Weighted clusters for the spin-1/2 Heisenberg model on the triangle-decorated body-centred cubic lattice, J = (1, 1)

Spins 1/2 sit on the infinite body-centred cubic lattice with an extra site joined to both ends of every bond. Its 3D cell has five sites (A, B1 to B4), and A(1,0,0) is A shifted by (1,0,0) cells. Each cell's twelve bonds form two symmetry classes:
class 1, J₁ = 1: A–A(1,0,0), A–A(0,1,0), A–A(0,0,1), A–A(1,1,1) (original bonds, making a connected net)
class 2, J₂ = 1: A–B1, A–B1(0,0,−1), A–B2, A–B2(1,0,0), A–B3, A–B3(−1,−1,−1), A–B4, A–B4(0,1,0) (making a connected net)
H = Σ J Sᵢ·Sⱼ counts each bond once, with ħ = 1. Bound the ground-state energy per site, e.

Bounds are rounded outwards (lower ones down, upper ones up), and a tiny safety margin can shift even round values. Unless stated otherwise, gaps and percentages come from the printed numbers.

Let c₁, c₂ be the means of ⟨S·S⟩ over each class. Then e = 0.8 c₁ + 1.6 c₂. Adding angular momenta shows c₁ + 2c₂ ≥ −3/4 on a triangle (A, B1, A(0,0,1)). Multiplying by 0.8 gives e ≥ −0.6000.

Any state bounds e from above. These repeat a unit along the given cell vectors, perhaps with commuting or disjoint gates on top, so that interval arithmetic can evaluate them on the infinite lattice.
optimized unit | repeated by | e ≤
ten unentangled spins | (1,1,0) (1,0,1) (0,1,1) | −0.3 + 10⁻⁶
ten spins with 24 commuting gates exp(−iθSᶻSᶻ), one a bond, in local axes | (1,1,0) (1,0,1) (0,1,1) | −0.3768
one 10-site cluster | (1,1,0) (1,0,1) (0,1,1) | −0.3480
one 10-site cluster joined by two 4-site gates | (1,1,0) (1,0,1) (0,1,1) | −0.3759

For Anderson's cluster bound, spread one cell's total couplings, 4 for c₁ and 8 for c₂, over the matching terms in a cluster, to make an operator W. Averaged over its symmetry copies, ⟨W⟩ = 5e in the ground state, so e ≥ λ/5 for its lowest eigenvalue λ. The weights can be tuned, and other terms added with weights that cancel over equivalent places, since neither changes that average. These are six of 50 clusters tried with tuned weights, each the best trade-off of bound and simplicity in its size range, except V, picked as a weaker contrast:
I, A with three of its 16 neighbours: A, B2, A(−1,0,0), B2(1,0,0)
II, A with seven of its 16 neighbours: A, B2, B1, B4(0,1,0), B3(−1,−1,−1), A(0,1,0), A(0,0,1), A(−1,−1,−1)
III, A with ten of its 16 neighbours: A, B2, A(−1,0,0), B2(1,0,0), A(1,0,0), B1, B4(0,1,0), B3(−1,−1,−1), A(0,1,0), A(0,0,1), A(−1,−1,−1)
IV, a class-2 bond with eleven of its 15 neighbours: A, B1, A(0,0,1), B2, A(−1,0,0), B2(1,0,0), A(1,0,0), B1(0,0,−1), A(0,0,−1), B3, B4, A(0,−1,0), A(1,1,1)
V, B1 with its two neighbours and ten further sites: B1, A, A(0,0,1), B1(0,0,1), B1(0,0,−1), A(0,0,−1), A(0,0,2), A(−1,0,0), A(0,−1,0), A(−1,−1,0), A(1,0,1), A(0,1,1), A(1,1,1)
VI, a class-2 bond with 13 of its 15 neighbours: A, B1, A(0,0,1), B2, A(−1,0,0), B2(1,0,0), A(1,0,0), B1(0,0,−1), A(0,0,−1), B3, B4, A(0,−1,0), A(1,1,1), B4(0,1,0), B3(−1,−1,−1)

The table has certified lower bounds on e, with the number of free weights in brackets. The gap is from a row's best bound to the best trial state's energy, relative to that energy's magnitude, 0.3768.
cluster | sites | bonds by class | equal weights | tuned weights | added pair terms | added four-site terms | gap | seconds
I | 4 | 1+3 | −0.8310 | −0.6001 (2) | none free | none free | 59% | <0.1
II | 8 | 3+7 | −0.6896 | −0.5241 (2) | none free | none free | 39% | 0.2
III | 11 | 5+10 | −0.6001 | −0.4802 (7) | −0.4802 (13) | −0.4802 (79) | 27% | 0.9
IV | 13 | 6+12 | −0.6001 | −0.4620 (7) | −0.4620 (23) | not run | 23% | 0.8
V | 13 | 15+6 | −0.8841 | −0.6001 (5) | −0.6001 (8) | −0.6001 (26) | 59% | 2
VI | 15 | 6+14 | −0.6318 | −0.4500 (8) | −0.4469 (33) | not run | 19% | 22
On VI, tuned weights close 71% of the gap from −0.6318 and added pair terms 1.2%. The 11 sites of III beat the 13 of V by 0.1199.

Number the sites of VI from 1 to 15. Each row's terms share its weight evenly.
for | terms | equal weight | mean in a ground state of that W | tuned weight
c₁ | 1–3, 1–7 | 4/3 | −0.056 | 1.331
c₁ | 1–5, 1–9 | 4/3 | −0.056 | 1.337
c₁ | 1–12, 1–13 | 4/3 | −0.056 | 1.332
c₂ | 1–2, 1–6 | 8/7 | 0.052 | 1.692
c₂ | 1–4, 1–8 | 8/7 | 0.052 | 1.694
c₂ | 1–10, 1–11 | 8/7 | 0.052 | 1.694
c₂ | 1–14, 1–15 | 8/7 | −0.487 | 0.679
c₂ | 2–3, 6–7 | 8/7 | −0.746 | 0.746
c₂ | 4–5, 8–9 | 8/7 | −0.746 | 0.748
c₂ | 10–13, 11–12 | 8/7 | −0.746 | 0.747
Equal weights let c₂ be −0.746 on 10–13 but 0.052 on the equivalent 1–10. Tuning gives these two terms the weights 0.37 and 0.85, and both means become −0.234 in a mixture of the tuned W's lowest states. For total Sᶻ = 5/2, 7/2, 9/2, 11/2, 13/2, W's lowest levels are −2.2500, −2.2500, −2.2500, −2.2499, −2.2497, and no other sector goes below the least of them. With these rounded weights, interval Cholesky factorization proves W ≥ −2.2501, so e ≥ −0.4501. The table's −0.4500 comes from a separate certificate, with the weights tuned to seven decimals.

That optimum still tells apart operators that the lattice makes equivalent. Added terms equalize the sets (a), (b) and (c) in turn, each the best of up to four tried, using 15 of the 25 further free weights.
set | added terms | mean just before its turn | weight
(a) | S·S on 2–6 | 0.180 | −0.015
(a) | S·S on 2–14, 2–15, 6–14, 6–15 | 0.159 | 0.064
(a) | S·S on 4–8 | 0.180 | −0.023
(a) | S·S on 4–10, 4–11, 8–10, 8–11 | 0.180 | −0.123
(a) | S·S on 10–11 | 0.180 | −0.027
(a) | S·S on 14–15 | 0.250 | 0.124
(b) | S·S on 2–7, 3–6 | −0.068 | −0.007
(b) | S·S on 3–14, 3–15, 7–14, 7–15 | 0.069 | 0.117
(b) | S·S on 4–9, 5–8 | −0.043 | −0.011
(b) | S·S on 4–12, 4–13, 8–12, 8–13 | −0.039 | −0.044
(b) | S·S on 5–10, 5–11, 9–10, 9–11 | −0.040 | −0.036
(b) | S·S on 10–12, 11–13 | −0.043 | −0.019
(c) | S·S on 2–5, 6–9 | 0.041 | −0.003
(c) | S·S on 2–12, 2–13, 6–12, 6–13 | 0.041 | −0.01
(c) | S·S on 3–4, 7–8 | 0.041 | −0.011
(c) | S·S on 3–10, 3–11, 7–10, 7–11 | 0.041 | −0.011
(c) | S·S on 5–14, 5–15, 9–14, 9–15 | 0.092 | 0.03
(c) | S·S on 12–15, 13–14 | 0.092 | 0.005
The ten earlier weights are now 1.277, 1.365, 1.358, 1.573, 1.676, 1.698, 0.797, 0.663, 0.789, 0.804. With this rounding, W ≥ −2.2361, so e ≥ −0.4473, a gain of 0.0028. With unrounded weights, the three steps bring 60%, 34% and 7% of the gain (101% in all, owing to rounding). The table's −0.4469 comes from a separate certificate, with all 33 free weights tuned to seven decimals.

The best lower bound is the table's entry for VI with added pair terms, whose certificate isn't printed. So −0.4469 ≤ e ≤ −0.3768, which is 0.0768 to 0.1469 below the unentangled state's −0.3.
uncertified mean | optimum of cluster VI | best trial state | difference × coefficient in e
c₁ | −0.0929 | 0.0970 | 0.1519
c₂ | −0.2328 | −0.2840 | −0.0819
The last column adds up to 0.0700, which differs from cluster VI's gap of 0.0701 owing to rounding.

Retuning cluster IV, without added terms, at other values of J₂ gives these bounds, beside its uncertified means:
J₂ | e ≥ | c₁ | c₂
0.25 | −0.2793 | −0.32 | −0.06
0.5 | −0.3133 | −0.29 | −0.10
0.75 | −0.3667 | −0.18 | −0.18
1.25 | −0.5738 | 0.002 | −0.29
1.5 | −0.6913 | 0.03 | −0.30
2 | −0.9361 | 0.08 | −0.31
Used as a trial state at another J₂, the original ground state has energy e + (1.6 c₂)(J₂ − 1), which can't be below that row's bound. Since e ≤ −0.3768, J₂ = 2 gives c₂ ≥ (−0.9361 + 0.3768)/1.6 ≥ −0.350 and J₂ = 0.25 gives c₂ ≤ (−0.2793 + 0.3768)/(−1.2) ≤ −0.081.